A particle in a polyiamond of 42 triangles

·· ·· ·· ·· ·· ·· ·· ▲A ·· ·· ·· ▲B ·· ··
·· ·· ·· ·· ▲C ▼D ▲E ▼F ·· ·· ▲G ▼H ·· ··
·· ·· ·· ▲I ▼J ▲K ▼L ▲M ▼N ▲O ▼P ▲Q ▼R ▲S
·· ·· ▲T ▼U ▲V ▼W ▲X ▼Y ▲Z ▼a ▲b ▼c ▲d ··
▼e ▲f ▼g ▲h ▼i ▲j ▼k ▲l ▼m ▲n ·· ·· ·· ··
·· ·· ·· ·· ▲o ▼p ·· ·· ·· ·· ·· ·· ·· ··

These equilateral triangles of side 1 are joined along their common edges. Bound the lowest eigenvalue λ₁ of the continuum −∇² with hard walls. Which corners limit the accuracy?

Bounds are rounded outwards (lower ones down, upper ones up), and the tabulated levels μ are rounded down. Gaps come from the printed bounds.

The area is 21√3/2, so Faber–Krahn gives λ₁ ≥ 0.9990. Along the three lattice directions, chord lengths ℓ are at most (6, 5, 4) in K, L, W and Z; (5, 5, 4) in l and m; (6, 4, 4) in J, M, X and Y. Each chord costs at least π²/ℓ², |∇ψ|² is 2/3 of the three squared derivatives' sum, and no triangle, listed or not, has a smaller Σ1/ℓ² than the first, so λ₁ ≥ (2π²/3)(1/36 + 1/25 + 1/16) ≥ 0.8571.

Crouzeix–Raviart functions are linear on each triangle and match only at edge midpoints. Their lowest level μ obeys μu = 16u − 4s, where s sums u over the other edges of an edge's two triangles. By Collatz–Wielandt, the largest s/u for any positive u on the 49 inner edges bounds μ from below:

edge | u | s | s/u ≤
AF | 7 | 25 | 3.572
BH | 2 | 6 | 3.000
CD | 17 | 33 + 27 = 60 | 3.530
CJ | 33 | 17 + 37 + 65 = 119 | 3.607
DE | 27 | 17 + 25 + 56 = 98 | 3.630
EF | 25 | 7 + 27 + 56 = 90 | 3.600
EL | 56 | 27 + 25 + 78 + 74 = 204 | 3.643
GH | 6 | 2 + 17 = 19 | 3.167
GP | 17 | 6 + 33 + 22 = 61 | 3.589
IJ | 37 | 33 + 36 + 65 = 134 | 3.622
IU | 36 | 37 + 31 + 60 = 128 | 3.556
JK | 65 | 33 + 37 + 78 + 89 = 237 | 3.647
KL | 78 | 56 + 65 + 89 + 74 = 284 | 3.642
KW | 89 | 65 + 78 + 85 + 96 = 324 | 3.641
LM | 74 | 56 + 78 + 53 + 82 = 269 | 3.636
MN | 53 | 74 + 82 + 36 = 192 | 3.623
MY | 82 | 74 + 53 + 93 + 79 = 299 | 3.647
NO | 36 | 53 + 33 + 44 = 130 | 3.612
OP | 33 | 17 + 36 + 44 + 22 = 119 | 3.607
Oa | 44 | 36 + 33 + 58 + 33 = 160 | 3.637
PQ | 22 | 17 + 33 + 12 + 17 = 79 | 3.591
QR | 12 | 22 + 17 + 4 = 43 | 3.584
Qc | 17 | 22 + 12 + 17 + 10 = 61 | 3.589
RS | 4 | 12 | 3.000
TU | 31 | 36 + 17 + 60 = 113 | 3.646
Tg | 17 | 31 + 11 + 19 = 61 | 3.589
UV | 60 | 36 + 31 + 85 + 65 = 217 | 3.617
VW | 85 | 89 + 60 + 65 + 96 = 310 | 3.648
Vi | 65 | 60 + 85 + 38 + 54 = 237 | 3.647
WX | 96 | 89 + 85 + 93 + 82 = 349 | 3.636
XY | 93 | 82 + 96 + 82 + 79 = 339 | 3.646
Xk | 82 | 96 + 93 + 60 + 49 = 298 | 3.635
YZ | 79 | 82 + 93 + 58 + 55 = 288 | 3.646
Za | 58 | 44 + 79 + 55 + 33 = 211 | 3.638
Zm | 55 | 79 + 58 + 36 + 25 = 198 | 3.600
ab | 33 | 44 + 58 + 17 = 119 | 3.607
bc | 17 | 17 + 33 + 10 = 60 | 3.530
cd | 10 | 17 + 17 = 34 | 3.400
ef | 4 | 11 | 2.750
fg | 11 | 17 + 4 + 19 = 40 | 3.637
gh | 19 | 17 + 11 + 38 = 66 | 3.474
hi | 38 | 65 + 19 + 54 = 138 | 3.632
ij | 54 | 65 + 38 + 60 + 34 = 197 | 3.649
jk | 60 | 82 + 54 + 34 + 49 = 219 | 3.650
jp | 34 | 54 + 60 + 10 = 124 | 3.648
kl | 49 | 82 + 60 + 36 = 178 | 3.633
lm | 36 | 55 + 49 + 25 = 129 | 3.584
mn | 25 | 55 + 36 = 91 | 3.640
op | 10 | 34 | 3.400

So μ ≥ 16 − 4×73/20 = 7/5, from jk. Liu's bound 1/λ₁ ≤ 1/μ + (0.1893h)² allows for what such functions miss on triangles of side h. With h = 1 it gives λ₁ ≥ 1.333. From above, take a continuous piecewise linear ψ with these values on the lattice with h = 1/2, where dots lie on the wall:

                                 ·               ·
                               ·   ·           ·   ·
                     ·   ·   ·   0   ·       ·   0   ·
                   ·   4   5   3   ·       ·   0   ·
                 ·   7  10   8   ·   ·   ·   1   ·   ·   ·
               ·   8  14  15  12   8   5   3   2   1   0   ·
             ·   8  15  19  19  15  11   7   4   2   ·   ·   ·
           ·   6  13  18  20  18  14   8   4   2   1   ·
 ·   ·   ·   4   9  14  16  16  13   8   ·   ·   ·   ·   ·
   ·   0   2   4   7  10  10   9   6   3   ·
     ·   ·   ·   ·   ·   4   ·   ·   ·   ·   ·
                   ·   1   ·
                 ·   ·   ·

With Σψ² = 5406 and Σψψ′ = 14435 over neighbouring pairs, λ₁ ≤ 32(16218 − 14435)/(16218 + 14435) ≤ 1.862. On finer meshes, the same two methods give:

h | edges | μ | lower | upper | gap/upper | time
1/2 | 224 | 1.613 | 1.590 | 1.849 | 14% | 20 ms
1/4 | 952 | 1.6725 | 1.666 | 1.761 | 5.4% | 20 ms
1/8 | 3920 | 1.696 | 1.694 | 1.731 | 2.1% | 70 ms
1/16 | 15904 | 1.7056 | 1.705 | 1.720 | 0.87% | 0.9 s (also bounding λ₂ to λ₅)

The finest mesh also proves λ₂ ≥ ρ = 3.4. For a normalized trial state u of energy Λ < ρ and a field σ with div σ = −Λu, let η² = ∫|σ − ∇u|². Lehmann–Goerisch gives 1/λ₁ ≤ 1/Λ + ρη²/(Λ²(ρ − Λ)).

degree | triangles | η² | lower | upper Λ | gap/upper | time
2 | 168 | 0.027 | 1.678 | 1.732 | 3.1% | 10 ms
4 | 168 | 0.0069 | 1.702 | 1.7167 | 0.86% | 20 ms
2 | 356, graded | 0.0036 | 1.7083 | 1.7156 | 0.43% | 20 ms
4 | 544, graded | 3.22×10⁻⁵ | 1.712382 | 1.7124477 | 0.0038% | 90 ms

At a corner of angle θ, ψ grows as r to the power 180°/θ. With degree 4 and no grading, the small triangles that touch singular corners hold these shares of η²:

corner shared by | angle | exponent | share
EFLMN | 300° | 3/5 | 45.0%
Zabmn | 300° | 3/5 | 25.9%
hijop | 300° | 3/5 | 19.1%
jklp | 240° | 3/4 | 5.7%
GNOP | 240° | 3/4 | 1.2%
GHPQR | 300° | 3/5 | 1.1%
ADEF | 240° | 3/4 | 0.7%
QRScd | 300° | 3/5 | 0.6%
the other seven together | – | – | 0.3%

The rest of the mesh holds 0.4%.